Which orbitals give the best lower bound from a few operators: 3 electrons in 5 orbitals of TiOCl₃²⁻

TiOCl₃²⁻, tetrahedral at the metal. Bond lengths in Å: Ti–O 1.66. We keep 3 electrons in 5 atom-centred combinations of ROHF/def2-SVP orbitals of the doublet, and freeze the other 80. They are 1 = dxy(Ti), 2 = px(O), 3 = d(Ti), 4 = s(Ti), 5 = dxz(Ti).

Let a_p and b_p remove an up and a down electron from orbital p, and E_pq = a_p†a_q + b_p†b_q. Then H = Σ h_pq E_pq + ½ Σ (pq|rs) (E_pq E_rs − δ_qr E_ps) is defined by these rounded integrals, with h_pq = h_qp and (pq|rs) = (qp|rs) = (rs|pq). Any others are set to zero. That can drop small repulsion integrals, apart from their mean field, which we add to h. With that and the rounding, this H is only a model of the active space. Energies are in millihartree.
h11 = −652, h22 = −975, h33 = −640, h44 = −210, h55 = −623, h12 = −102, h13 = 16, h14 = 6, h23 = 18, h34 = 3
(11|11) = 637, (11|22) = 317, (11|33) = 602, (11|44) = 295, (11|55) = 589, (22|22) = 735, (22|33) = 289, (22|44) = 246, (22|55) = 289, (33|33) = 666, (33|44) = 296, (33|55) = 619, (44|44) = 233, (44|55) = 294, (55|55) = 634
(12|12) = 7, (13|13) = 25, (14|14) = 8, (15|15) = 23, (24|24) = 6, (34|34) = 8, (35|35) = 15, (45|45) = 9
(11|12) = −23, (11|13) = −5, (11|14) = −7, (11|34) = −5, (22|13) = −2, (22|23) = −11, (22|34) = −2, (33|12) = −24, (33|13) = −5, (33|14) = −5, (33|23) = 3, (44|12) = −2, (55|12) = −23, (55|13) = 3, (55|14) = −6
(13|14) = −2, (13|23) = −2, (13|24) = −2, (14|24) = 2, (14|34) = 2, (15|35) = −4

E₀ is the lowest energy of this finite-basis H for 3 electrons with total spin 1/2. ⟨H⟩ is linear in the moments γ_pq = ⟨E_pq⟩ and Γ(pq|rs) = ⟨E_pq E_rs⟩ − δ_qr γ_ps, the spin-free one- and two-electron reduced density matrices (RDMs). As H is real, we can take the state to be real, with γ_pq = γ_qp and Γ(pq|rs) = Γ(rs|pq) = Γ(qp|sr). Minimizing ⟨H⟩ over all values of the moments that meet a chosen set of necessary conditions is a semidefinite program, and gives a lower bound (the variational 2-RDM method, or bootstrap).

Our operators are the excitations E_pq, the triplet excitations M_pq = √6 b_p†a_q, the singlet pairs S_pq = b_q a_p + b_p a_q, the triplet pairs T_pq = √6 a_q a_p, the hole pairs S† and T†, and c_p = √2 a_p and c†. The square roots only clear fractions. Averaging a state over all directions of its spin leaves γ and Γ unchanged, so we always do so, for trial states too. Then γ and Γ determine the averages of our operators' products. Normal ordering gives
⟨S_pq†S_rs⟩ = Γ(pr|qs) + Γ(ps|qr)
⟨T_pq†T_rs⟩ = Γ(pr|qs) − Γ(ps|qr)
For holes, add 2δ_pq w_rs + 2δ_rs w_pq − δ_ps w_rq − δ_rq w_ps to each Γ(pq|rs), where w = δ − γ.

The N-representability conditions that we impose are:
- Sum rules, two for the number of electrons and one for the total spin: Σ γ_pp = 3, Σ_r Γ(pq|rr) = 2γ_pq and Σ Γ(pq|qp) = 0.
- Box bounds: 0 ≤ γ_pp ≤ 2, 0 ≤ Γ(pp|qq) ≤ 4, and any other γ is within ±1 and Γ within ±2.
- ⟨A†A⟩ ≥ 0 for each single operator A above.
- The square O†O has ⟨O†O⟩ ≥ 0 for every real combination O of the operators in a chosen basis, so that their moment matrix ⟨A†B⟩ is positive semidefinite. It has a block for each type of operator, and the constant 1 counts as type E. Complete blocks give the P (S, T), Q (S†, T†) and G (E, M) conditions.

This H is small enough to diagonalize, so we do that first. To make a trial state, we take the main kets of the exact lowest state, and optimize and round their amplitudes. This trial state, which we don't normalize, gives an upper bound. In its kets, pq creates the singlet pair a_p†b_q† + a_q†b_p†, pp creates a_p†b_p†, and a lone p creates a_p†.
ψ = 200|22 3⟩ + 89|12 3⟩ + 19|11 3⟩ − 17|22 1⟩ + 8|33 2⟩ + 6|11 2⟩ + 5|13 2⟩ + 3|33 1⟩
Its energy is U ≈ −1386.324, and its correlation energy, counted from the determinant of its most occupied natural orbitals, is 5.6. The orbitals hold 0.29, 1.72, 1.00, 0.00 and 0.00 electrons, each rounded separately. By the gap we mean U minus the lower bound, and by a gain or loss a rise or fall of the lower bound. We also solve with complete blocks beforehand, and use that bound and E₀ to judge our progress and decide when to stop.

We start with these operators in the basis:
Complete blocks: E, M
The bound is then −1398.04.

A complete block is the same condition in any orbitals, but a few operators are not, and nor are the box bounds. We add up to 16 operators in these orbitals, and then start again in localized orbitals that span the same space. To set that budget, we made a first run in each set of orbitals, not shown here. Each could go past 16 operators while its gap was still large, but had to stop once it had 28 or more. They added 9 and 10 respectively. We took the smallest number, but at least 16. At each step we look for single operators or small groups that would rule out the current minimizer, and shortlist them, mainly by cheap estimates that use ψ. We try each candidate by solving again, and keep the one that raises the bound most per operator. Those that we show or work through are picked afterwards: the winner, and a sample that favours large gains and violations. Choices are made before rounding, and ties or very near ties are broken arbitrarily. Gains, losses and computed bounds follow from the rounded gaps, so a very small gain or loss shows as zero. Moments, matrix entries, weights and other diagnostics are each rounded from unrounded values, so they can disagree in the last digits, or show as zero when small. Numbers are computed in floating point unless they are called proved. Proved bounds are rounded outwards, and the windows between them come from the printed numbers, as do percentages. By the minimizer we mean the optimal moments, taken near their analytic centre if they aren't unique.

The dual solution is a certificate: it writes ⟨H⟩ as the bound plus nonnegative terms, such as weighted squares. A term's slack is its value in ψ, so the slacks add up to the gap and show where the bound, or ψ, falls short. In a tight certificate, an operator's square can therefore have a large weight only if the operator nearly annihilates ψ. A certificate's split into squares isn't unique, so squares that we quote in different places can come from different splits. In tables, O combines the new operators, and perhaps some already in the basis, so that its square has a negative average at the minimizer.

Step 1. The gap is 11.72. We try 22 candidates, and show 6.
Slack in each block or other part of the certificate, leaving out any that rounds to zero: single operators 1.8, E 4.3, M 5.6.
Terms with most slack, taking at most one from each block: the square of M35 − 0.56 M53 − 0.16 M15 − 0.1 M25 + … with weight 2.7 has 2.5; the square of E35 − 0.62 E51 − 0.62 E15 + 0.51 E53 + … with weight 5.7 has 1.8; the square of S22† with weight 65 has 1.7.
The off-diagonal moments that lower the minimizer's energy most, relative to ψ, are Γ(12|55) = 0.17 (0.00 in ψ; coefficient −46 in ⟨H⟩, counting every term with this moment), Γ(35|35) = −0.41 (0.00 in ψ; coefficient 15 in ⟨H⟩) and γ12 = 0.704 (0.682 in ψ; coefficient −204 in ⟨H⟩).
add | O | ⟨O†O⟩ | in ψ | gain
S11, S33, S55 | S33 + S55 + 0.4 S11 | −2.0 | 0.01 | 8.00
S11, S44, S55 | S55 + 0.8 S11 + 0.5 S44 | −0.33 | 0.018 | 1.69
S12, S33 | S33 − 0.2 S12 | −0.018 | 0.025 | 0.20
S33, S55 | S33 + S55 | −1.6 | 0.01 | 4.90
T15, T25, T35 | T35 + 0.9 T15 − 0.4 T25 | −0.15 | 0 | 0.49
T15, T35 | T35 + 0.5 T15 | −0.047 | 0 | 0.37
We keep S11, S33 and S55. The new certificate has S11 in the square of S33 + 0.64 S55 + 0.61 S11, with weight 10, and its cross terms with S11 supply all of the coefficient 25 of Γ(13|13) in ⟨H⟩.

Step 2. The gap is 3.72. We try 22 candidates, and show 8.
Slack by part: single operators 0.69, E 1.46, M 1.36, S 0.21.
Terms with most slack: the square of E22 + 0.56 E44 − 0.48 E21 − 1.52 + … with weight 240 has 0.9; the square of M23 + 0.41 M13 − 0.18 M21 − 0.11 M24 + … with weight 42 has 0.7.
(a) The minimizer has Γ(13|55) = −0.042 (0.00 in ψ; coefficient 6 in ⟨H⟩), Γ(15|53) = 0.041 (0.00 in ψ; coefficient −8 in ⟨H⟩), Γ(11|55) = 0.02, Γ(15|51) = −0.01, Γ(33|55) = 0 and Γ(35|53) = 0. For O = T35 + 0.8 T15,
⟨O†O⟩ = [Γ(33|55) − Γ(35|53)] + 0.64[Γ(11|55) − Γ(15|51)] + 1.6[Γ(13|55) − Γ(15|53)] = 0.000 + 0.019 − 0.133 = −0.114, against 0 in ψ.
Adding T15 and T35 gains 0.40.
(b) The minimizer has Γ(22|22) = 1.38 (1.45 in ψ). For A = S22† and B = S12†,
⟨A†A⟩ = 4 − 4γ22 + 2Γ(22|22) = 0
⟨A†B⟩ = −2γ12 + 2Γ(12|22) = −0.116, ⟨B†B⟩ = 2 − γ11 − γ22 + Γ(11|22) + Γ(12|21) = 0.60
So O = A + 0.2B has ⟨O†O⟩ = −0.022, against 0.0006 in ψ.
Adding S12† and S22† gains 0.91.
(c) The minimizer has Γ(22|22) = 1.38 (1.45 in ψ). For A = S22†, B = S12† and C = S44†,
⟨A†A⟩ = 4 − 4γ22 + 2Γ(22|22) = 0
⟨A†B⟩ = −2γ12 + 2Γ(12|22) = −0.116, ⟨B†B⟩ = 2 − γ11 − γ22 + Γ(11|22) + Γ(12|21) = 0.60
⟨A†C⟩ = 2Γ(24|24) = −0.12, ⟨B†C⟩ = 2Γ(14|24) = −0.05, ⟨C†C⟩ = 4 − 4γ44 + 2Γ(44|44) = 3.99
So O = A + 0.2B + 0.03C has ⟨O†O⟩ = −0.027, against 0.0042 in ψ.
Adding S12†, S22† and S44† gains 1.54.
Gains from other candidates: S12 → 0.13; S44 → 0.45; S11† and S22† → 0.90; S11†, S22† and S44† → 1.47; S22† and S44† → 0.10.
We keep S12†, S22† and S44†.

Step 3. The gap is 2.177. We try 22 candidates, and show 8.
Terms with most slack: the square of M23 + 0.4 M13 + 0.09 M11 + 0.07 M22 + … with weight 36 has 0.6; the square of E22 + 0.77 E44 − 0.46 E21 − 1.53 + … with weight 97 has 0.29.
Off the diagonal, the energy is lowered most by γ12 = 0.690 (0.682 in ψ; coefficient −204 in ⟨H⟩), Γ(12|55) = 0.027 (0.000 in ψ; coefficient −46 in ⟨H⟩) and Γ(34|34) = −0.07 (0.00 in ψ; coefficient 8 in ⟨H⟩).
add | O | ⟨O†O⟩ | in ψ | gain
S12 | S11 + S33 − 0.2 S12 | −0.023 | 0.012 | 0.121
S13 | S55 − 0.3 S13 | −0.011 | 0.011 | 0.041
S14 | S33 + 0.7 S14 + 0.4 S11 | −0.0068 | 0.013 | 0.002
S22 | S33 + 0.9 S11 − 0.1 S22 | −0.010 | 0.015 | 0.074
S23 | S33 + 0.5 S11 + 0.2 S23 | −0.020 | 0.014 | 0.293
S44 | S33 + S44 | −0.28 | 0.005 | 0.583
T15, T25, T35 | T35 + 0.9 T15 − 0.3 T25 | −0.10 | 0 | 0.181
T15, T35 | T35 + 0.8 T15 | −0.068 | 0 | 0.179
We keep S44, which takes a singlet pair from s(Ti). Since S44 takes an electron from the nearly empty s(Ti), it nearly annihilates ψ, and its square averages to about 0 there. The new certificate has S44 in the square of S44 + 0.18 S55 + 0.16 S11 + 0.14 S33, with weight 12, and its cross terms with S44 supply 7.0 of the coefficient 8 of Γ(34|34) in ⟨H⟩.

Step 4. The gap is 1.594. We try 22 candidates, and show 7.
Terms with most slack: the square of M23 + 0.39 M13 + 0.15 M14 + 0.12 M21 + … with weight 28 has 0.46; the square of E22 + 0.91 E44 − 0.33 E21 − 1.55 + … with weight 81 has 0.27.
(a) The minimizer has Γ(13|55) = −0.016 (0.000 in ψ; coefficient 6 in ⟨H⟩), Γ(15|53) = 0.015 (0.000 in ψ; coefficient −8 in ⟨H⟩), Γ(11|55) = 0.007, Γ(15|51) = −0.006, Γ(33|55) = 0 and Γ(35|53) = 0. For O = T35 + 0.8 T15,
⟨O†O⟩ = [Γ(33|55) − Γ(35|53)] + 0.64[Γ(11|55) − Γ(15|51)] + 1.6[Γ(13|55) − Γ(15|53)] = 0.000 + 0.008 − 0.050 = −0.042, against 0 in ψ.
Adding T15 and T35 gains 0.115.
(b) The minimizer has Γ(24|34) = −0.050 (0.00 in ψ; coefficient 0 in ⟨H⟩), Γ(23|33) = −0.052 (−0.034 in ψ; coefficient 6 in ⟨H⟩), Γ(22|33) = 1.65, Γ(23|32) = −0.79, Γ(33|33) = 0.002, Γ(34|34) = 0.000 and Γ(44|44) = 0.000. For O = S44 + 0.9 S33 + 0.2 S23,
⟨O†O⟩ = 2Γ(44|44) + 1.62Γ(33|33) + 0.04[Γ(22|33) + Γ(23|32)] + 3.6Γ(34|34) + 0.8Γ(24|34) + 0.72Γ(23|33) = 0.000 + 0.003 + 0.034 + 0.000 − 0.040 − 0.037 = −0.040, against 0.015 in ψ.
Adding S23 gains 0.409.
Gains from other candidates: S13 → 0.115; S13 and S23 → 0.593; S24 → 0.009; T15, T25 and T35 → 0.116; T24 and T34 → 0.006.
We keep S23, which takes a singlet pair from px(O) and d(Ti). To see why S33 and S23 go together, note that S33|33 2⟩ = −2 S23|22 3⟩. These kets have amplitudes 8 and 200 in ψ, so they cancel in S33 + 0.08 S23. Its square averages to 0.000049 in ψ, against 0.0052 for S33 alone. The new certificate has S23 in the square of S33 + 0.14 S11 + 0.1 S44 + 0.09 S23 + …, with weight 45.

Step 5. The gap is 1.185. We try 22 candidates.
As a check, we then solve for each operator not yet in block S, with these gains: S12 → 0.025; S13 → 0.184; S14 → 0.007; S15 → 0.000; S22 → 0.020; S24 → 0.009; S25 → 0.000; S34 → 0.014; S35 → 0.000; S45 → 0.000.
And for each not yet in block S†: S11† → 0.000; S13† → 0.014; S14† → 0.000; S15† → 0.000; S23† → 0.023; S24† → 0.000; S25† → 0.000; S33† → 0.004; S34† → 0.008; S35† → 0.000; S45† → 0.000; S55† → 0.001.
The best of these is also the best of our candidates. We keep S13, which takes a singlet pair from dxy(Ti) and d(Ti). The operator S13 − 0.4 S23 takes an electron from the antibonding combination of dxy(Ti) and px(O), φ1 − 0.4φ2 (where φ_p is orbital p), which holds only 0.015 electrons. So its square averages to only 0.0062 in ψ, against 0.12 for S13 alone. The new certificate has S13 in the square of S13 − 0.37 S23 − 0.07 S33 − 0.06 S55 + …, with weight 27, and its cross terms with S13 supply −20 of the coefficient −48 of Γ(12|33) in ⟨H⟩.

With 9 operators added, the bound is −1387.325 and the gap is 1.001. We stop here, because little is left to gain in this way.

The sum-of-squares certificate for the conditions that we chose, rounded to rational numbers and verified in exact arithmetic, proves E₀ ≥ −1387.325. These are some of its main squares:
weight | operator | slack
111 | E22 − 0.74 E21 + 0.49 E44 − 1.27 + … | 0.14
88 | M21 − 0.19 M22 + 0.16 M11 − 0.07 M34 + … | 0.06
15 | M23 + 0.39 M13 + 0.09 M22 + 0.09 M34 + … | 0.25
The operator E22 − 2.5 E21 takes an electron from the antibonding combination of px(O) and dxy(Ti), φ2 − 2.5φ1, which holds only 0.015 electrons. So its square averages to only 0.081 in ψ, against 3.2 for E22 alone.

With the trial state, we have proved −1387.325 ≤ E₀ ≤ −1386.323, a window of 1.002, or 18% of ψ's correlation energy. Our earlier diagonalization gave E₀ ≈ −1386.425, so the lower bound is off by 0.900 and the upper by 0.102.

Now take localized orbitals. In terms of the first set of orbitals χ, they are:
1 = π(Ti–O) ≈ 0.35χ1 + 0.94χ2
2 = d(Ti) ≈ −0.08χ1 + 0.06χ2 + 0.99χ3
3 = s(Ti) ≈ χ4
4 = dxz(Ti) ≈ χ5
5 = dxy(Ti) ≈ 0.93χ1 − 0.35χ2 + 0.10χ3
The integrals are rounded afresh, so E₀ may change a little:
h11 = −1001, h22 = −639, h33 = −211, h44 = −623, h55 = −623, h12 = 8, h15 = 31, h23 = 2, h25 = 9, h35 = 11
(11|11) = 641, (11|22) = 313, (11|33) = 251, (11|44) = 312, (11|55) = 382, (22|22) = 666, (22|33) = 296, (22|44) = 617, (22|55) = 579, (33|33) = 233, (33|44) = 294, (33|55) = 290, (44|44) = 634, (44|55) = 568, (55|55) = 598
(12|12) = 4, (13|13) = 8, (14|14) = 3, (15|15) = 72, (23|23) = 8, (24|24) = 16, (25|25) = 23, (34|34) = 9, (35|35) = 7, (45|45) = 21
(11|12) = 11, (11|15) = −111, (11|23) = −2, (11|25) = −9, (11|35) = −2, (22|12) = −19, (22|15) = 84, (22|35) = −6, (33|12) = −3, (33|15) = 14, (33|35) = −2, (44|12) = −15, (44|15) = 81, (44|25) = 10, (44|35) = −7, (55|12) = −12, (55|13) = −2, (55|15) = 60, (55|23) = −4, (55|35) = −8
(12|13) = −2, (12|15) = −9, (12|25) = 6, (13|25) = −2, (13|35) = 2, (14|24) = −2, (14|45) = 6, (15|25) = 3, (15|35) = −2, (24|45) = −4

As before, we first diagonalize H, solve with complete blocks, and make a trial state:
ψ = 200|11 2⟩ − 13|55 2⟩ − 4|12 5⟩ + 3|15 2⟩ − 2|22 5⟩ − |33 2⟩
Its energy is U ≈ −1382.959, and its correlation energy, counted from its first ket, is 5.0. The orbitals hold 1.99, 1.00, 0.00, 0.00 and 0.01 electrons.

With the same starting basis, the bound is −1396.54.

Step 1. The gap is 13.58. We try 22 candidates, and show 7.
Slack by part: single operators 0.4, E 7.8, M 5.4.
Terms with most slack: the square of E11 − 0.71 E25 + 0.7 E33 − 2.13 + … with weight 49 has 3.0; the square of M24 − 0.56 M42 − 0.18 M14 − 0.07 M45 + … with weight 2.6 has 2.4.
(a) The minimizer has Γ(11|11) = 1.92 (1.99 in ψ) and Γ(15|15) = −0.24 (−0.13 in ψ; coefficient 72 in ⟨H⟩). For A = S11† and B = S55†,
⟨A†A⟩ = 4 − 4γ11 + 2Γ(11|11) = 0
⟨A†B⟩ = 2Γ(15|15) = −0.49, ⟨B†B⟩ = 4 − 4γ55 + 2Γ(55|55) = 3.76
So O = A + 0.1B has ⟨O†O⟩ = −0.060, against 0.0054 in ψ.
Adding S11† and S55† gains 2.93.
(b) The minimizer has Γ(23|23) = −0.048 (0.00 in ψ; coefficient 8 in ⟨H⟩), Γ(22|22) = 0 and Γ(33|33) = 0. For O = S22 + S33,
⟨O†O⟩ = 2Γ(22|22) + 2Γ(33|33) + 4Γ(23|23) = 0.000 + 0.000 − 0.192 = −0.192, against less than 0.001 in ψ.
Adding S22 and S33 gains 0.33.
(c) The minimizer has Γ(24|24) = −0.40 (0.00 in ψ; coefficient 16 in ⟨H⟩), Γ(25|25) = −0.23 (0.00 in ψ; coefficient 23 in ⟨H⟩), Γ(44|44) = 0, Γ(45|45) = −0.14 and Γ(55|55) = 0.06. For O = S22 + 0.9 S44 + 0.6 S55,
⟨O†O⟩ = 2Γ(22|22) + 1.62Γ(44|44) + 0.72Γ(55|55) + 3.6Γ(24|24) + 2.4Γ(25|25) + 2.16Γ(45|45) = 0.00 + 0.00 + 0.04 − 1.44 − 0.55 − 0.30 = −2.25, against 0.01 in ψ.
Adding S22, S44 and S55 gains 9.57.
Gains from other candidates: S22 and S44 → 5.16; S22 and S55 → 2.81; S33 and S44 → 0.24; T24 and T45 → 0.49.
We keep S22, S44 and S55. Since S55 takes an electron from the nearly empty dxy(Ti), it nearly annihilates ψ, and its square averages to only 0.017 there. The new certificate has S55 in the square of S22 + 0.68 S44 + 0.46 S55, with weight 11, and its cross terms with S55 supply 21 of the coefficient 23 of Γ(25|25) in ⟨H⟩.

Step 2. The gap is 4.01. We try 22 candidates, and show 7.
(a) The minimizer has Γ(22|25) = 0.056 (0.00 in ψ; coefficient 0 in ⟨H⟩), Γ(22|22) = 0.00, Γ(22|55) = 0 and Γ(25|52) = 0. For O = S22 − S25,
⟨O†O⟩ = 2Γ(22|22) + [Γ(22|55) + Γ(25|52)] − 4Γ(22|25) = 0.00 + 0.00 − 0.22 = −0.22, against 0.007 in ψ.
Adding S25 gains 0.64.
(b) The minimizer has Γ(25|44) = −0.05 (0.00 in ψ; coefficient 20 in ⟨H⟩), Γ(24|45) = 0.05 (0.00 in ψ; coefficient −8 in ⟨H⟩), Γ(22|44) = 0, Γ(24|42) = 0, Γ(44|55) = 0 and Γ(45|54) = 0. For O = T24 − T45,
⟨O†O⟩ = [Γ(22|44) − Γ(24|42)] + [Γ(44|55) − Γ(45|54)] − 2[Γ(24|45) − Γ(25|44)] = 0.00 + 0.00 − 0.20 = −0.20, against 0 in ψ.
Adding T24 and T45 gains 0.64.
Gains from other candidates: S33 → 0.46; S11† and S15† → 0.63; S11†, S33† and S55† → 1.85; S11† and S55† → 1.18; T12 and T25 → 0.06.
We keep S25, which takes a singlet pair from d(Ti) and dxy(Ti). The new certificate has S25 in the square of S25 − 0.37 S22 − 0.13 S44 − 0.1 S55, with weight 13, and its cross terms with S25 supply −6.6 of the coefficient −8 of Γ(24|54) in ⟨H⟩.

Step 3. The gap is 3.37. We try 22 candidates, and show 7.
Terms with most slack: the square of E11 − 0.83 E15 + 0.57 E33 − 1.9 + … with weight 205 has 1.4; the square of M15 − 0.42 M12 − 0.35 M55 − 0.11 M53 + … with weight 61 has 0.7.
(a) The minimizer has Γ(22|55) = 0.000 (0.010 in ψ) and Γ(25|52) = 0.000 (−0.006 in ψ; coefficient 23 in ⟨H⟩). For A = T25 and B = T12,
⟨A†A⟩ = Γ(22|55) − Γ(25|52) = 0.0001
⟨A†B⟩ = Γ(12|25) − Γ(15|22) = −0.138, ⟨B†B⟩ = Γ(11|22) − Γ(12|21) = 2.93
So O = A + 0.05B has ⟨O†O⟩ = −0.0064, against 0.014 in ψ.
Adding T12 and T25 gains 0.06.
(b) The minimizer has Γ(11|11) = 1.94 (1.99 in ψ) and Γ(15|15) = −0.19 (−0.13 in ψ; coefficient 72 in ⟨H⟩). For A = S11†, B = S55† and C = S33†,
⟨A†A⟩ = 4 − 4γ11 + 2Γ(11|11) = 0
⟨A†B⟩ = 2Γ(15|15) = −0.39, ⟨B†B⟩ = 4 − 4γ55 + 2Γ(55|55) = 3.91
⟨A†C⟩ = 2Γ(13|13) = −0.13, ⟨B†C⟩ = 2Γ(35|35) = −0.01, ⟨C†C⟩ = 4 − 4γ33 + 2Γ(33|33) = 3.99
So O = A + 0.1B + 0.03C has ⟨O†O⟩ = −0.043, against 0.0078 in ψ.
Adding S11†, S33† and S55† gains 1.44.
Gains from other candidates: S33 → 0.37; S11† and S22† → 0.03; S11† and S33† → 0.03; S11† and S55† → 0.83; T24 and T45 → 0.06.
We keep S11†, S33† and S55†.

Step 4. The gap is 1.927. We try 22 candidates, and show 6.
(a) The minimizer has Γ(23|23) = −0.07 (0.00 in ψ; coefficient 8 in ⟨H⟩), Γ(22|22) = 0.00 and Γ(33|33) = 0. For O = S22 + S33,
⟨O†O⟩ = 2Γ(22|22) + 2Γ(33|33) + 4Γ(23|23) = 0.00 + 0.00 − 0.28 = −0.28, against less than 0.001 in ψ.
Adding S33 gains 0.486.
(b) The minimizer has Γ(25|44) = −0.004 (0.000 in ψ; coefficient 20 in ⟨H⟩) and Γ(24|45) = 0.0024 (0.0000 in ψ; coefficient −8 in ⟨H⟩). For A = T24 and B = T45,
⟨A†A⟩ = Γ(22|44) − Γ(24|42) = 0
⟨A†B⟩ = Γ(24|45) − Γ(25|44) = 0.0060, ⟨B†B⟩ = Γ(44|55) − Γ(45|54) = 0.001
So O = A − 0.9B has ⟨O†O⟩ = −0.010, against 0 in ψ.
Adding T24 and T45 gains 0.044.
(c) The minimizer has Γ(15|15) = −0.159 (−0.129 in ψ; coefficient 72 in ⟨H⟩). For A = S11†, B = S55†, C = S25† and D = S33†,
⟨A†A⟩ = 4 − 4γ11 + 2Γ(11|11) = 0.0277
⟨A†B⟩ = 2Γ(15|15) = −0.318, ⟨B†B⟩ = 4 − 4γ55 + 2Γ(55|55) = 3.96
⟨A†C⟩ = 2Γ(12|15) = 0.057, ⟨B†C⟩ = −2γ25 + 2Γ(25|55) = −0.01, ⟨C†C⟩ = 2 − γ22 − γ55 + Γ(22|55) + Γ(25|52) = 0.99
⟨A†D⟩ = 2Γ(13|13) = −0.092, ⟨B†D⟩ = 2Γ(35|35) = 0.00, ⟨C†D⟩ = 2Γ(23|53) = 0.00, ⟨D†D⟩ = 4 − 4γ33 + 2Γ(33|33) = 3.98
So O = A + 0.08B − 0.06C + 0.02D has ⟨O†O⟩ = −0.0031, against 0.0034 in ψ.
Adding S25† gains 0.157.
Gains from other candidates: S11 → 0.126; S15 → 0.066; S22† → 0.039.
We keep S33, which takes a singlet pair from s(Ti). The new certificate has S33 in the square of S33 + 0.05 S44 + 0.04 S22 + …, with weight 48, and its cross terms with S33 supply all of the coefficient 8 of Γ(23|23) in ⟨H⟩.

Step 5. The gap is 1.441. We try 22 candidates, and show 8.
Terms with most slack: the square of M12 + 0.36 M55 − 0.35 M15 + 0.32 M53 + … with weight 19 has 0.35; the square of E12 + 0.87 E11 − 0.84 E15 − 1.71 + … with weight 37 has 0.28; the square of S25 − 0.39 S22 + 0.08 S55 − 0.06 S44 + … with weight 33 has 0.17.
add | O | ⟨O†O⟩ | in ψ | gain
S11 | S44 + 0.7 S55 + 0.07 S11 | −0.012 | 0.0024 | 0.222
S12 | S22 − 0.9 S44 + 0.1 S12 | −0.0073 | 0.011 | 0.082
S35 | S22 + 0.9 S35 | −0.029 | 0.0004 | 0.004
S22† | S11† + 0.7 S22† + 0.1 S55† | −0.033 | 0.0054 | 0.042
S25† | S11† + 0.08 S55† − 0.07 S25† | −0.0030 | 0.0035 | 0.209
T13, T23 | T13 + T23 | −0.0016 | 0.00007 | 0.004
T23, T25 | T23 + 0.2 T25 | −0.00057 | 0.00074 | 0.002
T12†, T15†, T25† | T15† − 0.3 T12† − 0.02 T25† | −0.0031 | 0.0034 | 0.024
We keep S11, which takes a singlet pair from π(Ti–O).

Step 6. The gap is 1.219. We try 22 candidates.
As a check, we then solve for each operator not yet in block S, with these gains: S12 → 0.101; S13 → 0.007; S14 → 0.000; S15 → 0.025; S23 → 0.060; S24 → 0.000; S34 → 0.000; S35 → 0.006; S45 → 0.000.
And for each not yet in block S†: S12† → 0.033; S13† → 0.004; S14† → 0.000; S15† → 0.146; S22† → 0.019; S23† → 0.064; S24† → 0.000; S25† → 0.195; S34† → 0.000; S35† → 0.003; S44† → 0.004; S45† → 0.000.
The best of these is also the best of our candidates. We keep S25†, which puts a singlet pair into d(Ti) and dxy(Ti).

With 10 operators added, the bound is −1383.983 and the gap is 1.024. We stop here, because little is left to gain in this way.

The sum-of-squares certificate for the conditions that we chose, rounded to rational numbers and verified in exact arithmetic, proves E₀ ≥ −1383.984. These are some of its main squares:
weight | operator | slack
118 | E15 − 0.81 E11 − 0.55 E55 + 1.53 + … | 0.14
100 | S11† + 0.07 S55† − 0.03 S25† + … | 0.05
71 | M15 + 0.43 M11 − 0.25 M55 − 0.07 M23 + … | 0.09
The sum E11 + E55 counts the electrons in π(Ti–O) and dxy(Ti) together, and that number fluctuates much less than its parts: its variance is 0.00020 in ψ, against 0.019 for E11 alone.

With the trial state, we have proved −1383.984 ≤ E₀ ≤ −1382.959, a window of 1.025, or 21% of ψ's correlation energy. Our earlier diagonalization gave E₀ ≈ −1383.022, so the lower bound is off by 0.962 and the upper by 0.063.

Each set of orbitals has its own trial state, and complete blocks would leave them gaps of 0.764 and 0.749. So to compare them, we give how far each gap is above that:
operators added, at most | atom-centred orbitals | localized orbitals
0 | 10.96 | 12.83
2 | 10.96 | 12.83
4 | 2.96 | 2.62
6 | 1.413 | 2.62
8 | 0.421 | 0.692
10 | 0.237 | 0.275
The search in atom-centred orbitals stopped at 9 operators, so its column can't improve beyond that.